5 to 35 fermions held together by a Gaussian well

N identical fermions move in the three-dimensional continuum at zero total momentum, with H = Σpᵢ²/2m + Σv(rᵢⱼ) over all pairs and v(r) = −20 exp(−r²). Units are ħ = m = 1. They have two spin states. Bound the bottom E of the spectrum when these hold 3 + 2, 8 + 1 or 18 + 17 particles.

Bounds are rounded outwards (lower ones down, upper ones up), with each boson energy in the summary rounded up. Gaps come from the printed numbers.

Pairs. At zero total momentum H is the sum over pairs of ap² + v with a = 2/N (Hall–Post), so an even pair is above that operator's lowest even level, and an odd pair above its lowest odd one (0 if there is none). Even pairs outnumber odd ones by at most Σ(column − row) over the Young diagram whose columns are the spin populations.
Stars. H is also half the sum, over each choice of a central particle, of the others moving independently around it in ap² + v with a = 1/(N − 1) (Lévy-Leblond). They must fill its levels by Pauli's rule. Let Fₙ be the sum of the lowest n states; labels such as 1p count the levels within a partial wave. A spin state with n particles then contributes [(N − n)Fₙ + nFₙ₋₁]/2.
Upper bounds come from determinants of oscillator orbitals, the lowest being exp(−r²/2s), filled in the order x, y, z, xx, xy, xz, yy, …. With Q quanta, their internal kinetic energy is (Q + (3/2)(N − 1))/2s, and their potential energy is a sum of Talmi integrals Iₖ, the means of v in the densities r²ᵏ exp(−r²/2s). As v is concave in r², any tangent α + λr² lies above it, and that solvable problem bounds E from the same side (envelope theory).

N = 3 + 2. At a = 2/5 the even and odd levels are at least −12.29 and −7.73. The diagram gives −2, so at least 6 of the 10 pairs are odd, and E ≥ 4 × (−12.29) + 6 × (−7.73) ≥ −95.6. At a = 1/4 the lowest states are at or above −13.78 (1s) and −9.97 (1p ×3), so E ≥ F₃ + 3 F₂ + F₁ = 1 × (−33.72) + 3 × (−23.75) + 1 × (−13.78) ≥ −118.8. The determinant has Q = 3 and ⟨H⟩ = 4.5/s + (7/2)I₀ + (11/2)I₁ + I₂. At s = 0.0949, I₀, I₁, … ≈ −15.411, −12.952, −10.886, so ⟨H⟩ ≈ 47.42 − 136.06 and E ≤ −88.6. The tangent at r = 0.622 has α ≈ −18.839 and λ ≈ 13.583, so E ≤ 10α + 9√(10λ) ≤ −83.4.

N = 8 + 1. At a = 2/9 the even and odd levels are at least −14.11 and −10.48. The diagram gives −27, so on average at least 31.5 of the 36 pairs are odd, and E ≥ 4.5 × (−14.11) + 31.5 × (−10.48) ≥ −393.7. At a = 1/8 the lowest states are at or above −15.50 (1s), −12.66 (1p ×3), −10.17 (2s) and −9.97 (1d ×5), so E ≥ 0.5 F₈ + 4 F₇ + 4 F₁ = 0.5 × (−93.56) + 4 × (−83.59) + 4 × (−15.50) ≥ −443.2. The determinant has Q = 11 and ⟨H⟩ = 11.5/s + (15/4)I₀ + (117/4)I₁ − (45/4)I₂ + (57/4)I₃. At s = 0.0692, I₀, I₁, … ≈ −16.466, −14.464, −12.706, −11.161, so ⟨H⟩ ≈ 166.2 − 500.9 and E ≤ −334.7. The tangent at r = 0.604 has α ≈ −18.953 and λ ≈ 13.886, so E ≤ 36α + 23√(18λ) ≤ −318.6.

N = 18 + 17. At a = 2/35 the even and odd levels are at least −16.91 and −14.92. The diagram gives −272, so on average at least 433.5 of the 595 pairs are odd, and E ≥ 161.5 × (−16.91) + 433.5 × (−14.92) ≥ −9199. At a = 1/34 the lowest states are at or above −17.76 (1s), −16.30 (1p ×3), −14.92 (2s), −14.87 (1d ×5), −13.55 (2p ×3) and −13.48 (1f ×7), so E ≥ 8.5 F₁₈ + 18 F₁₇ + 8.5 F₁₆ = 8.5 × (−263.98) + 18 × (−250.50) + 8.5 × (−237.02) ≥ −8768. The determinant has Q = 75 and ⟨H⟩ = 63/s + ⟨V⟩. At s = 0.0316, ⟨H⟩ ≈ 1994 − 9539 and E ≤ −7545. The tangent at r = 0.47 has α ≈ −19.578 and λ ≈ 16.036, so E ≤ 595α + 126√(70λ) ≤ −7427.

Summary. The first bound puts every pair in the even level. The gap is between the best lower bound and the upper one, relative to the size of the lower bound.
N | no Pauli rule | parity | stars | upper bound | gap
3 + 2 | −122.9 | −95.6 | −118.8 | −88.6 | 7.3% (parity)
8 + 1 | −508.0 | −393.7 | −443.2 | −334.7 | 15% (parity)
18 + 17 | −10062 | −9199 | −8768 | −7545 | 14% (stars)
Subtracting the energy of a Gaussian state of as many bosons proves that antisymmetry costs at least −95.6 + 122.7 = 27.1 for N = 5, −393.7 + 507.4 = 113.7 for N = 9 and −8768 + 10055 = 1287 for N = 35.